Stability against breakup of charges (+3, +3, −2, −4) of masses (10, 5, 1, 1)

Four point charges move in continuous three-dimensional space, with H = Σ pᵢ²/2mᵢ + Σᵢ<ⱼ qᵢqⱼ/rᵢⱼ and ħ = 1. Particles 1 to 4 have charges +3, +3, −2, −4 and masses 10, 5, 1, 1. E is the bottom of the spectrum, at zero total momentum. Labels such as 13 name groups of particles. Is there a bound state, and by how much?

All bounds are rounded outwards (lower ones down, upper ones up). Percentages come from the printed numbers and, except the first trial function's, are rounded down.

By the HVZ theorem the continuum starts at the lowest breakup into two fragments. A trial energy proves binding only against lower bounds on those. A fragment with no attraction counts as 0, and a pair with attraction −g/r and ν = 1/mᵢ + 1/mⱼ has −g²/(2ν). Triples are bounded below by a verified local energy (Barta) or by their pairs. Upper bounds come from Gaussians or from their own breakups. Rounded outwards:
13: g = 6, ν = 1.1, energy [−16.364, −16.363]
14: g = 12, ν = 1.1, energy [−65.455, −65.454]
23: g = 6, ν = 1.2, energy −15
24: g = 12, ν = 1.2, energy −60
123: [−16.393, −16.363], not shown to be below its pair 13
124: [−82.832, −82.657], at least 26% below its pair 14
134: [−65.559, −65.454], not shown to be below its pair 14
234: [−60.088, −60.000], not shown to be below its pair 24

The breakups are:
fragments | their charges | energy
124 + 3 | +2, −2 | [−82.832, −82.657]
14 + 23 | −1, +1 | [−80.455, −80.454]
13 + 24 | +1, −1 | [−76.364, −76.363]
134 + 2 | −3, +3 | [−65.559, −65.454]
234 + 1 | −3, +3 | [−60.088, −60.000]
123 + 4 | +4, −4 | [−16.393, −16.363]
12 + 34 | +6, −6 | 0
The lowest is 124 + 3. If the lowest breakup has oppositely charged fragments, their 1/r tail binds them. Here every breakup is of that type. So the system is bound whatever a trial function gives.

A first trial function is exp(−Σ aᵢⱼrᵢⱼ²), with a₁₃ = 0.36, a₁₄ = 33, a₂₃ = 6.9, a₂₄ = 0.48 and the rest zero. Its kinetic energy is (3/2)Σaν ≈ (3/2)(0.36 × 1.1 + 33 × 1.1 + 6.9 × 1.2 + 0.48 × 1.2) ≈ 68.3. Each ⟨1/r⟩ is √(8/(πΩ)), where Ω is the pair's resistance in a network of conductances aᵢⱼ: Ω₁₂ = 1.227, Ω₁₃ = 1.246, Ω₁₄ = 0.03012, Ω₂₃ = 0.1408, Ω₂₄ = 1.222, Ω₃₄ = 1.242. The potential energy is 9 × 1.441 − 6 × 1.430 − 12 × 9.195 − 6 × 4.253 − 12 × 1.444 + 8 × 1.432 ≈ −137.3. The total, about −69.0, is 17% short of −82.832.

Sums of such Gaussians, with every aᵢⱼ locally optimized as a random search adds terms, under a growing cap on their widths, give in ball arithmetic the upper bounds U. Margins are relative, and rounded down.
Gaussians | U | margin below −82.832 | below −82.657 (no proof) | seconds
1 | −70.2 | −15.3% | −15.1% | 0.03
3 | −83.2 | 0.444% | 0.656% | 0.1
8 | −89.5 | 8.05% | 8.27% | 0.4
20 | −91.376 | 10.3% | 10.5% | 1.2
60 | −91.871 | 10.9% | 11.1% | 3.3
200 | −91.924 | 10.9% | 11.2% | 14

U first passes −82.832 with three Gaussians. The system is bound, by at least 9.09. A separate splitting of H into triples gives E ≥ −101.01, so the binding energy is at most 18.4.

In the last trial state (⟨1/r⟩ is rounded so as to raise the energy, and ⟨r⟩ is uncertified):
pairs | qᵢqⱼ | ⟨1/r⟩ | ⟨r⟩ | ⟨r⟩ of the pair alone
12 | +9 | 5.4261 | 0.221 | –
13 | −6 | 4.0598 | 0.363 | 0.275
14 | −12 | 9.4845 | 0.161 | 0.138
23 | −6 | 4.0936 | 0.362 | 0.300
24 | −12 | 8.1099 | 0.188 | 0.150
34 | +8 | 3.4215 | 0.392 | –